Thermal magnetization of the spin-½ XY ferromagnet in a field on the square lattice at T = 10

The infinite square lattice has a site at each integer (x,y). Bonds join sites that differ by (1,0) or (0,1). Each site has Pauli matrices X, Y, Z, and H is the sum of −XᵢXⱼ − YᵢYⱼ over bonds and −2 Zᵢ over sites. Bound ⟨Z₁⟩, where spin 1 is on the site at (0,0), in any equilibrium state at temperature T = 10 that has all of H's symmetries.

Bounds are rounded outwards (lower ones down, upper ones up), unless marked "about". Gaps come from the printed numbers.

In equilibrium no local operator a can lower the free energy, which gives the energy–entropy balance ⟨a†[H,a]⟩/T ≥ ⟨a†a⟩ ln(⟨a†a⟩/⟨aa†⟩). The right side is convex, and so at least its tangent (1 + t)⟨a†a⟩ − c⟨aa†⟩ whenever c ≥ eᵗ.

Number the nearby sites 2 = (1,0), 3 = (−1,0), 4 = (0,1), 5 = (0,−1), 6 = (2,0), 7 = (1,1), 8 = (1,−1). Then [H, X₁] = 2iZ₁Y₂ + 2iZ₁Y₃ + 2iZ₁Y₄ + 2iZ₁Y₅ − 4iY₁ and [H, Z₁] = 2iY₁X₂ + 2iY₁X₃ − 2iX₁Y₂ − 2iX₁Y₃ + 2iY₁X₄ + 2iY₁X₅ − 2iX₁Y₄ − 2iX₁Y₅, and so on. Symmetry, with complex conjugation, reduces the averages needed below to m₁ = ⟨Z₁⟩, m₂ = ⟨X₁X₂⟩, m₃ = ⟨Z₁Z₂⟩, m₄ = ⟨Z₁X₂X₃⟩, m₅ = ⟨Z₁X₂X₄⟩, m₆ = ⟨X₂X₃⟩, m₇ = ⟨X₂X₄⟩, m₈ = ⟨X₁X₂Z₃⟩ and m₉ = ⟨X₁X₂Z₄⟩. Each inequality is scaled to whole numbers.

For a lower bound:
a = Z₂ + X₁X₂ + Y₁Y₂ + Z₁Z₂ has ⟨a†a⟩ = 4 + 2m₁ − 4m₂ − 2m₃, ⟨aa†⟩ = 4 + 2m₁ − 4m₂ − 2m₃ and ⟨a†[H,a]⟩ = 64m₂ − 8m₄ − 16m₅ − 16m₆ − 32m₇ + 8m₈ + 16m₉, and with t = 0, c = 1 gives 8m₂ − m₄ − 2m₅ − 2m₆ − 4m₇ + m₈ + 2m₉ ≥ 0.
a = X₂ + iY₂ + X₁Z₂ + iZ₁Y₂ has ⟨a†a⟩ = 4 + 2m₂ − 2m₃, ⟨aa†⟩ = 4 + 4m₁ − 2m₂ + 2m₃ and ⟨a†[H,a]⟩ = −4 + 8m₁ + 44m₂ + 8m₃ − 4m₄ − 8m₅ + 4m₆ + 8m₇ + 4m₈ + 8m₉, and with t = 1/8, c = 17/15 gives −22 + 320m₁ − 7m₂ + 319m₃ − 24m₄ − 48m₅ + 24m₆ + 48m₇ + 24m₈ + 48m₉ ≥ 0.
a = X₂ + iY₂ has ⟨a†a⟩ = 2 − 2m₁, ⟨aa†⟩ = 2 + 2m₁ and ⟨a†[H,a]⟩ = −8 + 8m₁ + 16m₂, and with t = −1/8, c = 23/26 gives −203 + 1123m₁ + 416m₂ ≥ 0.
a = X₂ + iY₂ + X₁ + iY₁ has ⟨a†a⟩ = 4 − 4m₁ + 4m₂, ⟨aa†⟩ = 4 + 4m₁ + 4m₂ and ⟨a†[H,a]⟩ = −16 + 24m₁ + 16m₂ − 8m₃ + 8m₄ + 16m₅, and with t = −1/8, c = 23/26 gives −203 + 1227m₁ + 213m₂ − 104m₃ + 104m₄ + 208m₅ ≥ 0.
a = X₂ + iY₂ + X₁Z₂ + iY₁Z₂ has ⟨a†a⟩ = 4 − 4m₁ + 4m₂, ⟨aa†⟩ = 4 + 4m₁ − 4m₂ and ⟨a†[H,a]⟩ = −8 + 8m₁ + 40m₂ + 8m₆ + 16m₇ − 8m₈ − 16m₉, and with t = 1/4, c = 9/7 gives −23 + 383m₁ − 215m₂ + 28m₆ + 56m₇ − 28m₈ − 56m₉ ≥ 0.
Added with weights 193, 1, 2, 2, 13, these make −1133 + 9999m₁ + 111m₃ − 9m₄ − 18m₅ + 2m₆ + 4m₇ − 147m₈ − 294m₉ ≥ 0. As no m exceeds 1 in size, m₁ ≥ 548/9999, about 0.055.

For an upper bound:
a = Z₂ + Z₁ − Z₁Z₂ has ⟨a†a⟩ = 3 − 4m₁ + 2m₃, ⟨aa†⟩ = 3 − 4m₁ + 2m₃ and ⟨a†[H,a]⟩ = 48m₂ − 16m₈ − 32m₉, and with t = 0, c = 1 gives 3m₂ − m₈ − 2m₉ ≥ 0.
a = X₁X₂ + Y₁Y₂ + Z₁Z₂ has ⟨a†a⟩ = 3 − 4m₂ − 2m₃, ⟨aa†⟩ = 3 − 4m₂ − 2m₃ and ⟨a†[H,a]⟩ = 48m₂ − 16m₆ − 32m₇, and with t = 0, c = 1 gives 3m₂ − m₆ − 2m₇ ≥ 0.
a = X₂ − iY₂ + X₁ − iY₁ has ⟨a†a⟩ = 4 + 4m₁ + 4m₂, ⟨aa†⟩ = 4 − 4m₁ + 4m₂ and ⟨a†[H,a]⟩ = 16 + 8m₁ + 48m₂ − 8m₃ − 8m₄ − 16m₅, and with t = 1/2, c = 5/3 gives 17 − 89m₁ + 41m₂ − 6m₃ − 6m₄ − 12m₅ ≥ 0.
a = X₂ − iY₂ − X₁ + iY₁ has ⟨a†a⟩ = 4 + 4m₁ − 4m₂, ⟨aa†⟩ = 4 − 4m₁ − 4m₂ and ⟨a†[H,a]⟩ = 16 + 24m₁ + 16m₂ + 8m₃ + 8m₄ + 16m₅, and with t = 1/2, c = 5/3 gives 17 − 77m₁ + 7m₂ + 6m₃ + 6m₄ + 12m₅ ≥ 0.
a = X₂ − iY₂ − X₁Z₂ + iY₁Z₂ has ⟨a†a⟩ = 4 + 4m₁ + 4m₂, ⟨aa†⟩ = 4 − 4m₁ − 4m₂ and ⟨a†[H,a]⟩ = 24 + 24m₁ + 72m₂ + 8m₆ + 16m₇ + 8m₈ + 16m₉, and with t = 1, c = 11/4 gives 27 − 83m₁ − 59m₂ + 4m₆ + 8m₇ + 4m₈ + 8m₉ ≥ 0.
Added with weights 15, 15, 3, 3, 4, these make 210 − 830m₁ − 2m₂ + m₆ + 2m₇ + m₈ + 2m₉ ≥ 0. As no m exceeds 1 in size, m₁ ≤ 109/415, about 0.263.

Imposing this for every a on k connected sites, at 12 equally spaced t up to ±0.6875, with stationarity and positive density matrices on k + 1 sites, is a semidefinite program. Gaps are relative to the last interval's midpoint, 0.189.
k | shapes of k sites | unknown averages | m₁ ≥ | m₁ ≤ | gap | time
1 | 1 | 3 | −0.117 | 0.369 | 257% | 0.09 s
2 | 1 | 13 | 0.136 | 0.233 | 51% | 0.2 s
3 | 2 | 75 | 0.153 | 0.225 | 38% | 3 s

At k = 3, the range is [−1.000, 1.000] without the balance inequalities, [0.153, 0.408] with only the negative t, [0.133, 0.225] with only the positive t, and [0.153, 0.227] with four t up to ±0.5625. Leaving out stationarity changes neither end by as much as 0.001. At other temperatures, with the t spaced to suit, it is [0.047, 0.052] at T = 40, [0.090, 0.107] at T = 20, [0.186, 0.443] at T = 5 and [0.108, 0.684] at T = 5/2.